A spin glass with local fields on the square lattice, repeating every 36 sites

The infinite square lattice consists of the integer points (x, y), with metric R² = x² + y². Spins σ = ±1 have H = −Σ J σσ′ − Σ η σ, with bonds on the pairs at R² = 1. The couplings have periods (6,0) and (0,6). Counting x from 0 along each row, the rows y = 0 to 5 of a cell are abcdef, ghijkl, mnopqr, stuvwx, yzABCD, FGKLMN. Two letters name a bond, which may cross into the next cell. Unless listed, J = 1 and η = 0.

Sample 1: J = −1 on ab, bc, gh, kl, mn, pq, uv, FG, FN; η = −1 on h, m, v; η = 1 on b, g; η = −2 on c, l, y; η = 2 on a, i, s, w, K, N.
Sample 2: J = −1 on bG, ci, gh, pv, qw, tz, wC, KL, MN; η = −1 on x, D; η = 1 on i; η = −2 on h, v, B; η = 2 on d, p.
Sample 3: J = −1 on fN, no, st, tz, AK, BC; η = −1 on c, i, n, D, M; η = 1 on v; η = −2 on g, y, z, A; η = 2 on b, k, o, p, B, N.
Sample 4: J = −1 on cd, ek, gh, hn, jp, lr, mr, op, vB, yF, zA, zG, AB, BL, CM, DN, KL; η = −1 on g, p, M, N; η = 1 on a, r, B, F; η = −2 on b, z, C; η = 2 on c, u, G.

Bound each sample's ground-state energy per cell, E₀, over all configurations of the infinite lattice.

Per cell, E = −S + 2W, where S is the sum of the strengths |J| and |η|, and W is that sum over the broken (positive) terms. A loop with a negative product of J, or a path [a…b] with a negative product of J and its two end fields, must break one of these terms. If such loops and paths are weighted so that those through each term add to at most its strength, their total weight is at most W. Those tried here repeat no letter, paths have at most 6 terms, and loops must close in the infinite lattice.

Sample 1 has S = 95. Its shortest candidates have 3 terms ([ab], [bh], [cK], [ci], [gl], [gm], [hi], [ms], [sy], [vw]), and the best weights give W ≥ 8. Breaking ci, cK, hi, sy, vw, b, g, m in every cell (a single letter is a field) would pay for these, but gives afNF no break. Allowing up to 4, 5 terms (39, 88 candidates) gives 15, 18.
The certificate puts weight 1 on [sy], [vw], afNF, eflk, jkqp, mnts, uvBA, yzGF, [yDN], [cdLK], [hnoi], [lrxs], [mrqw]; 1/2 on [ab], [ci], [cK], [gl], bcih, bcKG, [agl], [ghi], [aghb], [abGK]. So E₀ ≥ −95 + 2·18 = −59.
Setting σ = +1 on the whole cell breaks ab, bc, gh, kl, mn, pq, uv, FG, FN, c, h, l, m, v, y, so W = 18 and E₀ = −59. The shortest loops and paths proved 44% of W. A ground state can break terms with spare strength only at zero density, and here these are de, dj, eM, gm, ij, op, ou, pv, tu, tz, wx, wC, xD, zA, AK, BC, BL, CD, CM, LM, MN, N.

Sample 2 has S = 85. Its shortest candidate has 3 terms ([hi]), and the best weights give W ≥ 1. Breaking hi in every cell would pay for it, but gives abhg no break. Allowing up to 4, 5, 6, 8 terms (19, 33, 108, 234 candidates) gives 10, 32/3, 51/4, 13.
The certificate puts weight 1 on abGF, bcih, ghnm, stzy, vwCB, [dLB], [pqrx], nopvut, yDCMNF, [defND], [iouAB], cdjkeMLK, klrmsxwq. So E₀ ≥ −85 + 2·13 = −59.
Setting σ = +1 only on d, e, i, j, k, p, q, C, L, M breaks bG, cd, ef, gh, hi, io, kl, op, qr, tz, BC, BL, CD, so W = 13 and E₀ = −59. The shortest loops and paths proved 7.7% of W. Strength is spare on af, ag, fl, gl, ij, jp, xD, zA, zG, AK, GK, h, p, v.

Sample 3 has S = 98. Its shortest candidates have 3 terms ([AB], [DN], [MN], [bc], [io]), and the best weights give W ≥ 5. Breaking bc, io, AB, DN, MN in every cell would pay for these, but gives afNF no break. Allowing up to 4, 5, 6 terms (37, 98, 305 candidates) gives 14, 15, 16.
The certificate puts weight 1 on [AB], [MN], afNF, hion, mnts, BCML, [bGz], [bag], [glk], [ijk], [ouA], [yDN], [cdjp], yzAKGF, [pqwCD], [vwxsy]. So E₀ ≥ −98 + 2·16 = −66.
Setting σ = +1 only on o, p, t, u, v, B, N breaks io, jp, nt, pq, uA, vw, AB, AK, BL, DN, FN, MN, b, k, so W = 16 and E₀ = −66. The shortest loops and paths proved 31% of W.

Sample 4 has S = 92. Its shortest candidates have 3 terms ([BC], [CM], [FN], [ab], [ag], [bG], [bc]), and the best weights give W ≥ 6. Breaking bc, bG, BC, CM, FN, a in every cell would pay for these, but gives abhg no break. Allowing up to 4, 5, 6 terms (36, 70, 260 candidates) gives 14, 15, 16.
The certificate puts weight 1 on [ag], [bG], [bc], cdji, eflk, hion, jkqp, mrxs, opvu, [uAB], [utz], [FNM], [rqwC], [zyDN], vwxDCB, [cKLMC]. So E₀ ≥ −92 + 2·16 = −60.
Setting σ = −1 only on g, k, l, m, n, p, q, s, t, w, x, y, z, B, C, D breaks ag, cd, fl, jk, no, pv, qr, rx, tu, vw, KL, b, B, M, N, so W = 16 and E₀ = −60. The shortest loops and paths proved 38% of W.

All this took 0.5 s, with the cell's loops and paths already listed.